Ising model on the two-sublattice honeycomb lattice, with J₁, J₂, J₂′, J₃ and h

The infinite two-sublattice honeycomb lattice consists of the integer points (x, y) with x − y ≡ 1 (type A) or 2 (type B) mod 3, with metric R² = x² + xy + y². Each site has a spin σ = ±1, and H = Σ J σᵢσⱼ − Σ h σᵢ, counting each pair once, with couplings labelled by symmetry class.

class | R² | example | pairs per site
1 | 1 | (1,0) to (0,1), A–B | 3/2
2 | 3 | (1,0) to (0,2), A–A | 3/2
2′ | 3 | (2,0) to (0,1), B–B | 3/2
3 | 4 | (1,0) to (−1,0), A–B | 3/2

Bound the ground-state energy per site, E₀, for (J₁, J₂, J₂′, J₃, h) = (−3, 1, 1, 1, 1), (6, −1, 3, −2, 6), (3, 2, −1, −2, 5), (3, 2, 1, 1, 1), (12, 5, 5, 1, 30) and (6, 1, −1, −2, 5).

With spatial averages M = ⟨σ⟩ and C = ⟨σᵢσⱼ⟩, the energy per site is E = (3/2)J₁C₁ + (3/2)J₂C₂ + (3/2)J₂′C₂′ + (3/2)J₃C₃ − (1/2)hM_A − (1/2)hM_B. An inequality that holds in every state of a small cluster can be averaged over all the cluster's symmetry images. That makes it a linear constraint on these moments in any configuration, periodic or not. Below, a, b, c, … are the values on a cluster's sites, in order, and brackets give the classes of their pairs. Each step adds a constraint that the last optimum violates, and minimizes E again. The steps were picked from a wider search, with the final certificate known.

For (−3, 1, 1, 1, 1), E = −(1/2)M_A − (1/2)M_B − (9/2)C₁ + (3/2)C₂ + (3/2)C₂′ + (3/2)C₃. Term by term, E ≥ −10 at the moments (M_A, M_B, C₁, C₂, C₂′, C₃) = (1, 1, 1, −1, −1, −1).
On the pair a (−1,0), b (1,0) [types BA; in class 3], L₁ = ⟨(1−a)(1−b)⟩ = 1 − M_A − M_B + C₃ ≥ 0. It was −2 at the last optimum; now linear programming gives E ≥ −9 at (1, −1, 1, −1, −1, −1).
On (1,0), (0,2) [types AA; in class 2], L₂ = ⟨(1−a)(1−b)⟩ = 1 − 2M_A + C₂ ≥ 0. It was −2, but (0, 0, 1, −1, −1, −1) still reaches −9.
On the triangle a (1,0), b (2,0), c (0,1) [types ABB; ab, ac in class 1; bc in 2′], ⟨(b+c−a)²⟩ = 3 − 4C₁ + 2C₂′ ≥ 1, as the sum is odd, so L₃ = 1 − 2C₁ + C₂′ ≥ 0. It was −2; now E ≥ −6 at (0, 0, 1, −1, 1, −1).
On (−1,0), (1,0), (0,1) [types BAB; bc in 1; ac in 2′; ab in 3], (a+b−c)² ≥ 1 gives L₄ = 1 − C₁ − C₂′ + C₃ ≥ 0. It was −2; now E ≥ −5 at (0, 0, 1/3, −1, −1/3, −1).
On (1,0), (−1,1), (0,2) [types AAA; all pairs in class 2], (a+b+c)² ≥ 1 gives L₅ = 1 + 3C₂ ≥ 0. It was −2; now E ≥ −4 at (1/3, −1/3, 1/3, −1/3, −1/3, −1).
The certificate is E + 4 = (1/2)L₁ + 2L₃ + (1/2)L₄ + (1/2)L₅ + (1/2)(1 + C₃), in which no term is negative. From above, a search of periodic cells suggests σ = −1 only where x − y ≡ 1, 2 mod 6 (4-site cell). Per cell 2 of 6, 4 of 6, 4 of 6 and 6 of 6 pairs are antiparallel, and the moments are (0, 0, 1/3, −1/3, −1/3, −1), so E₀ = −4.
Relative to the ordering energy (a uniformly random configuration’s energy minus this one’s), 4, the gap went 150%, 125%, 125%, 50%, 25%, 0, and dropping one constraint reopens it to 17% (L₁), 100% (L₃), 25% (L₄) or 25% (L₅). The simpler choice of σ = +1 everywhere has moments (1, 1, 1, 1, 1, 1), so the certificate's nonzero terms are L₅ = 4 and 1 + C₃ = 2, and it lies (1/2)·4 + (1/2)·2 = 3 above the lower bound.

For (6, −1, 3, −2, 6), E = −3M_A − 3M_B + 9C₁ − (3/2)C₂ + (9/2)C₂′ − 3C₃. With L₁ to L₅, E ≥ −24 at (1, 1, −1, 1, −1, 1).
On (1,0), (0,1) [types AB; in class 1], L₆ = ⟨(1−a)(1−b)⟩ = 1 − M_A − M_B + C₁ ≥ 0. It was −2; now E ≥ −18 at (1, −1, −1, 1, −1, 1).
On the sites of L₁, L₇ = ⟨(1+a)(1−b)⟩ = 1 − M_A + M_B − C₃ ≥ 0. It was −2, but (0, 0, −1, 1, −1, 1) still reaches −18.
On the sites of L₃, (a+b+c)² ≥ 1 gives L₈ = 1 + 2C₁ + C₂′ ≥ 0. It was −2; now E ≥ −12 at (1/2, 1/2, 0, 1, −1, 1).
On (0,−1), (1,0), (0,1) [types AAB; bc in 1; ab in 2; ac in 3], (b+c−a)² ≥ 1 gives L₉ = 1 + C₁ − C₂ − C₃ ≥ 0. It was −1; now E ≥ −21/2 at (1/2, 1/2, 0, 0, −1, 1).
On (1,−1), (2,0), (0,1) [types BBB; all pairs in class 2′], (a+b+c)² ≥ 1 gives L₁₀ = 1 + 3C₂′ ≥ 0. It was −2; now E ≥ −9 at (1/3, 1/3, −1/3, −1/3, −1/3, 1).
On the centred triangle a (1,−1), b (1,0), c (2,0), d (0,1) [types BABB; ab, bc, bd in 1; ac, ad, cd in 2′], ⟨(a+b+c+d−1)²⟩ = 5 − 2M_A − 6M_B + 6C₁ + 6C₂′ ≥ 1, so L₁₁ = 2 − M_A − 3M_B + 3C₁ + 3C₂′ ≥ 0. It was −4/3; now E ≥ −23/3 at (1/3, 1/9, −5/9, −1/3, 1/9, 7/9).
On the centred triangle a (1,0), b (−1,1), c (0,1), d (0,2) [types AABA; ac, bc, cd in 1; ab, ad, bd in 2], ⟨(a+b+c+d−1)²⟩ = 5 − 6M_A − 2M_B + 6C₁ + 6C₂ ≥ 1, so L₁₂ = 2 − 3M_A − M_B + 3C₁ + 3C₂ ≥ 0. It was −16/9; now E ≥ −51/7 at (5/7, −1/7, −3/7, 3/7, −1/7, 1/7).
The certificate is E + 51/7 = (3/7)L₆ + (6/7)L₇ + (9/7)L₈ + (15/7)L₉ + (15/14)L₁₁ + (3/14)L₁₂. Take σ = −1 only where 4x − y ≡ 1, 8, 11, 14, 20 mod 21 (14-site √7×√7 cell). Per cell 15 of 21, 6 of 21, 12 of 21 and 9 of 21 pairs are antiparallel, which matches the optimum, so E₀ = −51/7.
Relative to the ordering energy, 51/7, the gap went 229%, 147%, 147%, 65%, 44%, 24%, 5.2%, 0, and dropping one constraint reopens it to 1.6% (L₇), 24% (L₈), 40% (L₉), 24% (L₁₁) or 5.2% (L₁₂). Dropping just L₆ costs nothing. For general couplings the multipliers are (3J₁ − 24J₂ − 6J₂′ + 27J₃ + 6h)/14 on L₆, (18J₂′ + 3J₃ + 3h − 9J₁ − 12J₂)/28 on L₇, (9J₁ − 9J₂ + 3J₂′ + 18J₃ − 3h)/14 on L₈, (9J₁ + 12J₂ − 18J₂′ − 45J₃ − 3h)/28 on L₉, (3J₂ + 6J₂′ + h − 3J₁ − 6J₃)/14 on L₁₁ and (3J₁ + 18J₂ − 6J₂′ − 15J₃ − h)/28 on L₁₂. Varying J₂′ alone, the proof holds for 5/3 ≤ J₂′ ≤ 4. Above 4 the structure is beaten by σ = −1 only at (2,0), (0,1), with periods (3,0), (0,3) (6-site √3×√3 cell), with moments (1, −1/3, −1/3, 1, −1/3, −1/3).

For (3, 2, −1, −2, 5), E = −(5/2)M_A − (5/2)M_B + (9/2)C₁ + 3C₂ − (3/2)C₂′ − 3C₃. With L₁ to L₁₂, E ≥ −26/3 at (−1/3, 1, −1/3, −1/3, 1, 1).
On the sites of L₄, (b+c−a)² ≥ 1 gives L₁₃ = 1 + C₁ − C₂′ − C₃ ≥ 0. It was −4/3; now E ≥ −32/5 at (1/5, 1, 1/5, −1/3, 1/5, 1).
On the sites of L₁, L₁₄ = ⟨(1−a)(1+b)⟩ = 1 + M_A − M_B − C₃ ≥ 0. It was −4/5; now E ≥ −11/2 at (1/2, 1/2, 0, 0, 0, 1).
The certificate is E + 11/2 = (1/2)L₂ + (1/4)L₆ + (1/8)L₉ + (7/8)L₁₂ + (3/2)L₁₃ + (11/8)L₁₄. Take σ = −1 only at (1,0), (1,2), with periods (2,2), (−2,4) (8-site 2×2 cell). Per cell 6 of 12, 6 of 12, 6 of 12 and 0 of 12 pairs are antiparallel, which matches the optimum, so E₀ = −11/2.
Relative to the ordering energy, 11/2, the gap went 58%, 16%, 0, and dropping one constraint reopens it to 9.1% (L₂), 1.8% (L₆), 13% (L₁₂), 27% (L₁₃) or 16% (L₁₄). Dropping just L₉ costs nothing. As M_B = 1/2 − (3/4)L₆ + (3/8)L₉ + (1/8)L₁₂ − (3/8)L₁₄, any configuration within ε of E₀ has 1/2 − 3ε ≤ M_B ≤ 1/2 + 3ε.

For (3, 2, 1, 1, 1), E = −(1/2)M_A − (1/2)M_B + (9/2)C₁ + 3C₂ + (3/2)C₂′ + (3/2)C₃. With L₁ to L₁₄, E ≥ −11/2 at (−1, 1, −1, −1/3, 1, −1).
On (1,0), (0,1), (0,2) [types ABA; ab, bc in 1; ac in 2], (a+b+c)² ≥ 1 gives L₁₅ = 1 + 2C₁ + C₂ ≥ 0. It was −4/3; now E ≥ −9/2 at (0, 0, −1/3, −1/3, −1/3, −1).
On a (1,0), b (2,0), c (0,1), d (2,1), e (0,2) [types ABBAA; ab, ac, bd, ce in 1; ad, ae, de in 2; bc in 2′; be, cd in 3], ⟨(a+b+c+d+e)²⟩ = 5 + 8C₁ + 6C₂ + 2C₂′ + 4C₃ ≥ 1, so L₁₆ = 2 + 4C₁ + 3C₂ + C₂′ + 2C₃ ≥ 0. It was −8/3; now E ≥ −5/2 at (0, 0, −1/3, −1/3, −1/3, 1/3).
The certificate is E + 5/2 = (1/8)L₁₀ + (1/8)L₁₁ + (1/8)L₁₂ + (3/8)L₁₅ + (3/4)L₁₆. Take σ = −1 only where 4x − y ≡ 1, 2, 4, 11 mod 12 (8-site cell). Per cell 8 of 12, 8 of 12, 8 of 12 and 4 of 12 pairs are antiparallel, which matches the optimum, so E₀ = −5/2.
Relative to the ordering energy, 5/2, the gap went 120%, 80%, 0, and dropping one constraint reopens it to 8.9% (L₁₁), 4.4% (L₁₂) or 80% (L₁₆). Dropping just L₁₀ or L₁₅ costs nothing. For general couplings the multipliers are (3J₁ − 6J₂ + 3J₃)/4 on L₈, (4J₂ + 4J₂′ − 2J₁ − 4J₃ − h)/8 on L₁₀, h/8 on L₁₁, h/8 on L₁₂, (12J₂ − 18J₃ − 3h)/8 on L₁₅ and 3J₃/4 on L₁₆. Varying h alone, the proof holds for 0 ≤ h ≤ 2.

For (12, 5, 5, 1, 30), E = −15M_A − 15M_B + 18C₁ + (15/2)C₂ + (15/2)C₂′ + (3/2)C₃. With L₁ to L₁₆, E ≥ −91/6 at (1/3, 1, 1/3, −1/3, 1/9, 1/3).
On the regular hexagon a (1,0), b (2,0), c (0,1), d (2,1), e (0,2), f (1,2) [types ABBAAB; ab, ac, bd, ce, df, ef in 1; ad, ae, de in 2; bc, bf, cf in 2′; af, be, cd in 3], ⟨(a+b+c+d+e+f−3)²⟩ = 15 − 18M_A − 18M_B + 12C₁ + 6C₂ + 6C₂′ + 6C₃ ≥ 1, so L₁₇ = 7 − 9M_A − 9M_B + 6C₁ + 3C₂ + 3C₂′ + 3C₃ ≥ 0. It was −8/3; now E ≥ −100/7 at (2/7, 1/7, −4/7, 5/21, 1/7, −2/7).
On a (1,0), b (2,0), c (0,1), d (0,2) [types ABBA; ab, ac, cd in 1; ad in 2; bc in 2′; bd in 3], ⟨(a+b+c+d−1)²⟩ = 5 − 4M_A − 4M_B + 6C₁ + 2C₂ + 2C₂′ + 2C₃ ≥ 1, so L₁₈ = 2 − 2M_A − 2M_B + 3C₁ + C₂ + C₂′ + C₃ ≥ 0. It was −10/21; now E ≥ −85/6 at (2/3, 0, −1/3, 1/3, −1/9, 1/9).
The certificate is E + 85/6 = (11/4)L₆ + 2L₁₁ + 2L₁₂ + (5/12)L₁₇ + (1/4)L₁₈. Take σ = −1 only where x − y ≡ 1, 5 mod 9 (6-site cell). Per cell 6 of 9, 4 of 9, 4 of 9 and 4 of 9 pairs are antiparallel, and the moments are (1/3, 1/3, −1/3, 1/9, 1/9, 1/9), so E₀ = −85/6.
Relative to the ordering energy, 85/6, the gap went 7.1%, 0.84%, 0, and dropping one constraint reopens it to 4.0% (L₆), 24% (L₁₁), 19% (L₁₂), 7.1% (L₁₇) or 0.84% (L₁₈). The simpler choice of σ = −1 only where x + y ≡ 0 mod 2 (4-site cell) has moments (0, 0, −1/3, −1/3, −1/3, 1), so the certificate's nonzero terms are L₆ = 2/3, L₁₇ = 6 and L₁₈ = 4/3, and it lies (11/4)·(2/3) + (5/12)·6 + (1/4)·(4/3) = 14/3 above the lower bound.

For (6, 1, −1, −2, 5), E = −(5/2)M_A − (5/2)M_B + 9C₁ + (3/2)C₂ − (3/2)C₂′ − 3C₃. With L₁ to L₁₈, E ≥ −7 at (1/5, 1/5, −3/5, 1/5, 1/5, 1/5).
On a (2,−2), b (0,−1), c (1,−1), d (3,−1), e (1,0), f (2,0), g (−1,1), k (0,1), l (2,1), m (0,2) [types AABAABABAA], add these lines, whose means follow the arrows:
  −(a + b + d + g + l + m) − 4e → −10M_A
  −2(c + f + k) → −6M_B
  3(ac + bc + df + fl + gk + km) + 2(ce + ef + ek) → 24C₁
  2(ab + dl + gm) + ae + be + de + eg + el + em − 2(ad + bg + lm) → 6C₂
  −(af + bk + cd + cg + fm + kl) → −6C₃
Over 2¹⁰ states the least sum is −16, so L₁₉ = 8 − 5M_A − 3M_B + 12C₁ + 3C₂ − 3C₃ ≥ 0. It was −4/5; now E ≥ −41/6 at (0, 1/3, −2/3, 1/3, 1/3, 0).
On a (1,−1), b (−1,0), c (1,0), d (2,0), e (−1,1), f (0,1), g (−2,2), k (0,2), l (1,2), m (−1,3) [types BBABABBABB], add:
  −2(c + e + k) → −6M_A
  −(a + b + d + g + l + m) − 4f → −10M_B
  3(ac + be + cd + eg + kl + km) + 2(cf + ef + fk) → 24C₁
  2(ad + bg + lm) + af + bf + df + fg + fl + fm − 2(ab + dl + gm) → 6C₂′
  −(ae + bc + cl + dk + em + gk) → −6C₃
Over 2¹⁰ states the least sum is −16, so L₂₀ = 8 − 3M_A − 5M_B + 12C₁ + 3C₂′ − 3C₃ ≥ 0. It was −2/3; now E ≥ −27/4 at (0, 1/2, −1/2, 0, 1/3, 1/6).
The certificate is E + 27/4 = (9/8)L₆ + (1/16)L₁₁ + (33/16)L₁₃ + (15/16)L₁₅ + (3/16)L₁₉ + (1/8)L₂₀. Take σ = −1 only at (0,−1), (3,−1), (1,0), (−1,1), (3,1), (1,2), (2,3), (4,3), (−1,4), with periods (6,0), (0,6) (24-site 2√3×2√3 cell). Per cell 27 of 36, 18 of 36, 12 of 36 and 15 of 36 pairs are antiparallel, which matches the optimum, so E₀ = −27/4.
Relative to the ordering energy, 27/4, the gap went 3.7%, 1.2%, 0, and dropping one constraint reopens it to 21% (L₁₃), 1.2% (L₁₅), 1.2% (L₁₉) or 1.2% (L₂₀). Dropping just L₆ or L₁₁ costs nothing. As M_A = (1/4)L₁₁ + (3/4)L₁₃ + (3/4)L₁₅ − (1/4)L₁₉, any configuration within ε of E₀ has −(4/3)ε ≤ M_A ≤ 4ε.

The searches whose results were kept took 1 s.